Two-electron density-matrix bounds for triplet FCuO, (10e, 7o)

The model geometry, chosen for the triplet, is linear, with these bond lengths in Å: Cu–O 1.71; Cu–F 1.74. H is the Coulomb Hamiltonian of 10 electrons in the 7 natural orbitals of a ³A₂ CASSCF/cc-pVDZ solution, with 18 inner orbitals (11 a₁, 1 a₂, 3 b₁, 3 b₂) kept full. This finite model is defined by its integrals in double precision, and its lower bounds say nothing about the continuum.

Orbitals (C2v labels; main atomic weights; outer means beyond the valence shells):
1 (a₁): Cu 3dσ
2 (a₁): σ on O; O 2p 83%
3 (b₁), 4 (b₂): π(Cu–O); Cu 3d 58%, O 2p 42%
5 (b₁), 6 (b₂): π*(Cu–O); O 2p 58%, Cu 3d 40%
7 (a₁): partly outer σ

The determinant Φ with occupations |2222110⟩ and unpaired spins up lies at −1813.1301 hartree. E is H's lowest triplet eigenvalue, in millihartree (mEh) from there, and −E will be called the correlation energy. How closely does each positivity condition bound E, and what does it forbid?

Energy bounds are rounded outwards (lower ones down, upper ones up). The gaps and percentages that follow come from the printed numbers, and are rounded down where marked ≥.

⟨H⟩ is linear in the one- and two-electron density matrices (the moments), so its minimum under conditions that every state obeys is a lower bound, here certified in interval arithmetic. The minimizing moments are called the optimum. With annihilators a, occupations n = a†a and their total N, ⟨B†B⟩ ≥ 0 for any linear combination B of monomials aa (D), a†a† (Q) or a†a (G). For aaa (T1) or a†aa (T2), the three-electron terms cancel in ⟨B†B + BB†⟩ ≥ 0. With S_z = S = 1, the sum rules are ⟨X(N↑ − 6)⟩ = ⟨X(N↓ − 4)⟩ = ⟨XS₊⟩ = 0 for X = 1 or a†a. They fix 15 ↑↑, 24 ↑↓ and 6 ↓↓ electron pairs, and 0, 3 and 3 hole pairs. The 503 distinct moments fill blocks of these sizes.
operators | A₁ | A₂ | B₁ | B₂
D, Q, ΔS_z = 0 | 17 | 8 | 12 | 12
D, Q, ΔS_z = ±1 | 5 | 4 | 6 | 6
G, ΔS_z = 0 | 34 | 16 | 24 | 24
G, ΔS_z = ±1 | 17 | 8 | 12 | 12
T1, ΔS_z = ±1/2 | 39 | 36 | 36 | 36
T1, ΔS_z = ±3/2 | 7 | 12 | 8 | 8
T2, ΔS_z = ±1/2 | 138 | 108 | 122 | 122
T2, ΔS_z = ±3/2 | 39 | 36 | 36 | 36

H couples Φ by V = 245 mEh to a function with occupations |2211220⟩ that lies Δ = 281 above it, so those two alone reach about Δ/2 − √(V² + Δ²/4) = −142. Full CI (56 ³A₂ functions) gives a state Ψ with the leading weights |2222110⟩ 0.774, |2211220⟩ 0.206, |2022112⟩ 0.0055, |2112211⟩ 0.0031, |2121121⟩ 0.0031, |2011222⟩ 0.0029 and occupations 1.996, 1.975, 1.785, 1.785, 1.215, 1.215, 0.029. Ψ proves E ≤ −168.1224 and is numerically exact, so a lower bound's gap to that is its own slack. Among cheaper upper bounds, CISD (31 functions) gives −160.7 and CISDT (51 functions) gives −162.5, with excitations counted by orbital occupations.

In the ladder, Pauli caps each spin orbital at one electron. An eigenvalue is the least value of a condition's mean square over B with coefficients of norm 1, and the last column has those below −10⁻⁵ of the next two conditions, at each optimum.
conditions | E ≥ | gap | gap over −E | seconds | eigenvalues
D | −11571 | 11402.8776 | 6782% | 0.2 | Q −4.0, G −21
D+Pauli | −10867 | 10698.8776 | 6364% | 0.2 | Q −1.0, G −7.2
DQ | −445 | 276.8776 | 165% | 0.2 | G −0.68, T1 −0.34
DG | −177.18 | 9.0576 | 5.4% | 0.3 | Q −0.015, T1 −0.012
DQG | −172.40 | 4.2776 | 2.5% | 0.4 | T1 −0.0073, T2 −0.014
DQG+T1 | −170.54 | 2.4176 | 1.4% | 0.7 | T2 −0.0053
DQG+T2 | −168.2109 | 0.0885 | 0.053% | 3.7 | –
DQG+T1+T2 | −168.2109 | 0.0885 | 0.053% | 4.2 | –

D alone lets orbital 1 [Cu 3dσ] hold 4.79 electrons, and Pauli closes 6.2% of the D gap.

The D+Pauli optimum violates Q, for example on orbitals 3, 4 [π(Cu–O)]. For B = a†₃↑a†₄↑, B†B = (1−n₃↑)(1−n₄↑) = 1 − n₃↑ − n₄↑ + n₃↑n₄↑ has the rounded mean 0.000 in Ψ, but −1.000 in that optimum. In all, Q closes 97% of the D+Pauli gap. Imposing this inequality alone gains next to nothing. All of Q on these 2 orbitals gives E ≥ −10852, or 0.1% of the gain from Q.

The DQ optimum violates G, for example on orbitals 2 [σ on O], 3, 4 [π(Cu–O)], 5, 6 [π*(Cu–O)] and 7 [partly outer σ]. Take B₁ = a†₅↓a₃↓, B₂ = a†₄↓a₆↓ and B₃ = a†₂↑a₇↑.
rounded mean of | Ψ | DQ
B₁†B₁ = n₃↓(1−n₅↓) = n₃↓ − n₃↓n₅↓ | 0.785 | 0.735
B₂†B₂ = (1−n₄↓)n₆↓ = n₆↓ − n₄↓n₆↓ | 0.214 | 0.264
B₃†B₃ = (1−n₂↑)n₇↑ = n₇↑ − n₂↑n₇↑ | 0.012 | 0.137
B₁†B₂ = a†₃↓a₅↓a†₄↓a₆↓ = a†₃↓a†₄↓a₆↓a₅↓ | 0.404 | 0.440
B₁†B₃ = a†₃↓a₅↓a†₂↑a₇↑ = −a†₂↑a†₃↓a₇↑a₅↓ | 0.035 | 0.282
B₂†B₃ = a†₆↓a₄↓a†₂↑a₇↑ = −a†₂↑a†₆↓a₇↑a₄↓ | 0.020 | −0.049
For B = B₁ − B₂ − B₃, the last column gives ⟨B†B⟩ = 0.735 + 0.264 + 0.137 − 2×0.440 − 2×0.282 − 2×0.049 = −0.406, against 0.173 in Ψ. In all, G closes 98% of the DQ gap. Imposing this 3×3 block alone gives E ≥ −432, or 4.8% of the gain from G. All of G on these 6 orbitals gives E ≥ −204.9, or 88% of that gain.

The DG optimum violates Q, for example on orbitals 3 [π(Cu–O)] and 5 [π*(Cu–O)]. For B = a†₃↓a†₅↑, B†B = (1−n₃↓)(1−n₅↑) = 1 − n₃↓ − n₅↑ + n₃↓n₅↑ has the rounded mean 0.000 in Ψ, but −0.003 in that optimum. In all, Q closes 53% of the DG gap. Imposing this inequality alone gives E ≥ −177.05, or 2.7% of the gain from Q. All of Q on these 2 orbitals gives E ≥ −176.92, or 5.4% of that gain.

The DQG optimum violates T1, for example on orbitals 2 [σ on O], 3, 4 [π(Cu–O)], 5, 6 [π*(Cu–O)] and 7 [partly outer σ]. Take B₁ = a₆↓a₅↓a₂↓, B₂ = a₇↓a₆↓a₃↓ and B₃ = a₇↓a₅↓a₄↓ (braces are anticommutators).
rounded mean of | Ψ | DQG
{B₁†, B₁} = n₂↓n₅↓n₆↓ + (1−n₂↓)(1−n₅↓)(1−n₆↓) = 1 − n₂↓ − n₅↓ − n₆↓ + n₂↓n₅↓ + n₂↓n₆↓ + n₅↓n₆↓ | 0.2129 | 0.2080
{B₂†, B₂} = n₃↓n₆↓n₇↓ + (1−n₃↓)(1−n₆↓)(1−n₇↓) | 0.0038 | 0.0033
{B₃†, B₃} = n₄↓n₅↓n₇↓ + (1−n₄↓)(1−n₅↓)(1−n₇↓) | 0.0038 | 0.0033
{B₁†, B₂} = −[n₆↓ + (1−n₆↓)]a†₂↓a†₅↓a₇↓a₃↓ = −a†₂↓a†₅↓a₇↓a₃↓ | −0.0199 | −0.0286
{B₁†, B₃} = [n₅↓ + (1−n₅↓)]a†₂↓a†₆↓a₇↓a₄↓ = a†₂↓a†₆↓a₇↓a₄↓ | −0.0199 | −0.0286
{B₂†, B₃} = [n₇↓ + (1−n₇↓)]a†₃↓a†₆↓a₅↓a₄↓ = a†₃↓a†₆↓a₅↓a₄↓ | 0.0038 | 0.0020
For B = B₁ + 3B₂ + 3B₃, the last column gives ⟨B†B + BB†⟩ = 0.2080 + 9×0.0033 + 9×0.0033 − 6×0.0286 − 6×0.0286 + 18×0.0020 = −0.0398, against 0.1109 in Ψ. In all, T1 closes 43% of the DQG gap. Imposing this 3×3 block alone gives E ≥ −172.30, or 5.4% of the gain from T1. All of T1 on these 6 orbitals gives E ≥ −171.15, or 67% of that gain.

The DQG optimum violates T2, for example on orbitals 1 [Cu 3dσ], 2 [σ on O] and 7 [partly outer σ]. Take B₁ = a†₇↑a₇↓a₁↓ and B₂ = a†₇↑a₇↓a₂↓.
rounded mean of | Ψ | DQG
{B₁†, B₁} = n₁↓(1−n₇↑)n₇↓ + (1−n₁↓)n₇↑(1−n₇↓) = n₇↑ − n₁↓n₇↑ + n₁↓n₇↓ − n₇↑n₇↓ | 0.0034 | 0.0042
{B₂†, B₂} = n₂↓(1−n₇↑)n₇↓ + (1−n₂↓)n₇↑(1−n₇↓) | 0.0020 | −0.0002
{B₁†, B₂} = [(1−n₇↑)n₇↓ − n₇↑(1−n₇↓)]a†₁↓a₂↓ = −(n₇↑ − n₇↓)a†₁↓a₂↓ | −0.0019 | −0.0029
The last column's −0.0002 for B₂ is already impossible, and the cross term makes it worse. For B = B₁ + 2B₂, ⟨B†B + BB†⟩ = 0.0042 − 4×0.0002 − 4×0.0029 = −0.0082, against 0.0038 in Ψ. In all, T2 closes 98% of the DQG gap. Imposing this 2×2 block alone gives E ≥ −172.24, or 3.8% of the gain from T2. All of T2 on these 3 orbitals gives E ≥ −171.99, or 9.8% of that gain.

The DQG+T1 optimum violates T2, for example on orbitals 2 [σ on O], 3 [π(Cu–O)], 5 [π*(Cu–O)] and 7 [partly outer σ]. Take B₁ = a†₇↑a₃↓a₂↓ and B₂ = a†₃↑a₅↓a₃↓.
rounded mean of | Ψ | DQG+T1
{B₁†, B₁} = n₂↓n₃↓(1−n₇↑) + (1−n₂↓)(1−n₃↓)n₇↑ = n₇↑ + n₂↓n₃↓ − n₂↓n₇↑ − n₃↓n₇↑ | 0.77778 | 0.77826
{B₂†, B₂} = (1−n₃↑)n₃↓n₅↓ + n₃↑(1−n₃↓)(1−n₅↓) | 0.00014 | 0.00000
{B₁†, B₂} = [n₃↓ + (1−n₃↓)]a†₂↓a†₃↑a₇↑a₅↓ = a†₂↓a†₃↑a₇↑a₅↓ | 0.00906 | 0.00934
In the last column B₂ has a mean square of about zero, which by Cauchy–Schwarz leaves no room for such a cross term. For B = B₁ − 52B₂, ⟨B†B + BB†⟩ = 0.77826 + 2704×0.00000 − 104×0.00934 = −0.19310, against 0.21410 in Ψ. In all, T2 closes 96% of the DQG+T1 gap. Imposing this 2×2 block alone gains next to nothing. All of T2 on these 4 orbitals gains next to nothing.

The optima's moments, here and above, are uncertified. In this selection, n with no arrow counts both spins, and S is an orbital's spin.
rounded mean of | Ψ | DQG+T1+T2 | DQG+T1 | DQG | DQ
n₁ | 1.996 | 1.996 | 1.994 | 1.993 | 1.875
n₂ | 1.975 | 1.975 | 1.972 | 1.969 | 1.723
n₃, n₄ | 1.785 | 1.785 | 1.791 | 1.791 | 1.734
n₅, n₆ | 1.215 | 1.214 | 1.209 | 1.210 | 1.263
n₇ | 0.029 | 0.029 | 0.034 | 0.036 | 0.408
a†₇↑a†₇↓a₂↓a₂↑ | −0.090 | −0.090 | −0.090 | −0.097 | −0.279
a†₇↑a†₇↓a₁↓a₁↑ | −0.018 | −0.018 | −0.028 | −0.028 | −0.029
a†₇↑a†₇↓a₃↓a₃↑ | −0.008 | −0.008 | −0.011 | −0.011 | −0.012
S₅·S₆ | 0.195 | 0.195 | 0.197 | 0.196 | 0.184
S₃·S₄ | 0.053 | 0.053 | 0.051 | 0.052 | 0.066

So −168.2109 ≤ E ≤ −168.1224. CISD provably holds at least 160.7/172.40 ≥ 93.2% of the correlation energy by DQG, and 160.7/168.2109 ≥ 95.5% by DQG+T1+T2.